Stability against breakup of charges (+2, +2, −1, −1, −1) of masses (10, 5, 1.5, 1.5, 1) in a plane

Five point charges move in a continuous plane, with H = Σ pᵢ²/2mᵢ + Σᵢ<ⱼ qᵢqⱼ/rᵢⱼ and ħ = 1. Particles 1 to 5 have charges +2, +2, −1, −1, −1 and masses 10, 5, 1.5, 1.5, 1. E is the bottom of the spectrum, at zero total momentum, with identical particles symmetric in space. Labels such as 13 name groups of particles. Is there a bound state, and by how much?

All bounds are rounded outwards (lower ones down, upper ones up), with T and the required −V rounded up. Percentages come from the printed numbers and, except the first trial function's, are rounded down.

By the HVZ theorem the continuum starts at the lowest breakup into two fragments. A trial energy proves binding only against lower bounds on those. A fragment with no attraction counts as 0, and a pair with attraction −g/r and ν = 1/mᵢ + 1/mⱼ has −2g²/ν. Triples are bounded below by a verified local energy (Barta) or by their pairs, and quadruples by a splitting into triples. Upper bounds come from Gaussians or from their own breakups. Rounded outwards:
13, 14: g = 2, ν = 23/30, energy [−10.4348, −10.4347]
15: g = 2, ν = 1.1, energy [−7.2728, −7.2727]
23, 24: g = 2, ν = 13/15, energy [−9.2308, −9.2307]
25: g = 2, ν = 1.2, energy [−6.6667, −6.6666]
123, 124: [−10.4504, −10.4347], not shown to be below its pair 13
125: [−7.2895, −7.2727], not shown to be below its pair 15
134: [−15.5202, −15.4669], at least 48% below its pair 13
135, 145: [−13.3963, −13.3376], at least 27% below its pair 13
234: [−13.7388, −13.6896], at least 48% below its pair 23
235, 245: [−11.9957, −11.9394], at least 29% below its pair 23
1234: [−22.2828, −19.6655]
1235, 1245: [−19.4830, −17.1014]
1345: [−16.1895, −15.6184]
2345: [−14.4264, −13.8574]

The breakups, up to symmetry, are:
fragments | their charges | energy
135 + 24 | 0, +1 | [−22.6271, −22.5683]
235 + 14 | 0, +1 | [−22.4305, −22.3741]
134 + 25 | 0, +1 | [−22.1869, −22.1335]
234 + 15 | 0, +1 | [−21.0116, −20.9623]
1234 + 5 | +2, −1 | [−22.2828, −19.6655]
1235 + 4 | +2, −1 | [−19.4830, −17.1014]
1345 + 2 | −1, +2 | [−16.1895, −15.6184]
2345 + 1 | −1, +2 | [−14.4264, −13.8574]
123 + 45 | +3, −2 | [−10.4504, −10.4347]
125 + 34 | +3, −2 | [−7.2895, −7.2727]
345 + 12 | −3, +4 | 0
The lowest is 135 + 24.

A first trial function is exp(−Σ aᵢⱼrᵢⱼ²), with a₁₃ = a₁₄ = 7.2, a₁₅ = 0.035, a₂₃ = a₂₄ = 0.056, a₂₅ = 4.3 and the rest zero. Its kinetic energy is Σaν ≈ (2 × 7.2 × 23/30 + 0.035 × 1.1 + 2 × 0.056 × 13/15 + 4.3 × 1.2) ≈ 16.34. Each ⟨1/r⟩ is √(2π/Ω), where Ω is the pair's resistance in a network of conductances aᵢⱼ: Ω₁₂ = 6.856, Ω₁₃ = Ω₁₄ = 0.1382, Ω₁₅ = 6.977, Ω₂₃ = Ω₂₄ = 6.889, Ω₂₅ = 0.2311, Ω₃₄ = 0.2756, Ω₃₅ = Ω₄₅ = 7.010. The potential energy is 4 × 0.9573 − 4 × 6.743 − 2 × 0.9490 − 4 × 0.9550 − 2 × 5.214 + 4.775 + 2 × 0.9467 ≈ −32.62. The total, about −16.28, is 28% short of −22.6271.

Sums of such Gaussians, symmetrized and with every aᵢⱼ locally optimized as a random search adds terms, under a growing cap on their widths, give in ball arithmetic the upper bounds U. Margins are relative, and rounded down.
Gaussians | U | margin below −22.6271 | below −22.5683 (no proof) | seconds
1 | −18.03 | −20.4% | −20.2% | 0.08
4 | −21.38 | −5.52% | −5.27% | 0.4
12 | −25.03 | 10.6% | 10.9% | 1.0
35 | −25.9961 | 14.8% | 15.1% | 2.2
100 | −26.2163 | 15.8% | 16.1% | 5.9
300 | −26.2591 | 16.0% | 16.3% | 30

U first passes −22.6271 with 12 Gaussians. The system is bound, by at least 3.63. A separate splitting of H into triples gives E ≥ −34.575, so the binding energy is at most 12.1.

In the last trial state (⟨1/r⟩ is rounded so as to raise the energy, and ⟨r⟩ is uncertified):
pairs | qᵢqⱼ | ⟨1/r⟩ | ⟨r⟩ | ⟨r⟩ of the pair alone
12 | +4 | 3.4944 | 0.359 | –
13, 14 | −2 | 7.6048 | 0.271 | 0.192
15 | −2 | 5.5883 | 0.347 | 0.275
23, 24 | −2 | 6.6320 | 0.300 | 0.217
25 | −2 | 5.4263 | 0.353 | 0.300
34 | +1 | 4.5270 | 0.361 | –
35, 45 | +1 | 3.9775 | 0.411 | –
Its potential energy is thus V ≤ −52.516, and its kinetic energy is found to be T ≤ 19.801/m₁ + 15.035/m₂ + 11.527/m₃ + 11.527/m₄ + 5.9041/m₅. For other masses the same state, best dilated, gives E ≤ −V²/(4T). That proves binding if it's below each breakup whose fragments don't have opposite charges, since a 1/r tail binds any that do. For a fragment of three or more, lighter particles keep the lower bound, and ones f times as heavy at worst multiply it by f. For example:
change | T | E ≤ | those breakups ≥ | verdict
m₁ × 0.8 | 26.756 | −25.769 | −22.628 (135 + 24) | bound
m₁ × 1.25 | 25.865 | −26.656 | −26.067 (134 + 25) | bound
m₂ × 0.8 | 27.013 | −25.524 | −22.431 (13 + 245) | bound
m₂ × 1.25 | 25.660 | −26.869 | −25.430 (13 + 245) | bound
m₃ × 0.8 | 28.182 | −24.465 | −22.628 (135 + 24) | bound
m₃ × 1.25 | 24.724 | −27.887 | −26.067 (134 + 25) | bound
m₅ × 0.8 | 27.737 | −24.857 | −22.628 (135 + 24) | bound
m₅ × 1.25 | 25.080 | −27.491 | −25.977 (135 + 24) | bound
m₃ and m₄ × 0.8 | 30.103 | −22.904 | −22.187 (134 + 25) | bound
m₃ and m₄ × 1.25 | 23.187 | −29.735 | −27.655 (135 + 24) | bound
At the original masses it's enough that −V ≥ 48.753 > √(4 × 26.261 × 22.6271). The repulsions add up to at most 26.46 and can only raise thresholds, so they could all be 14% stronger.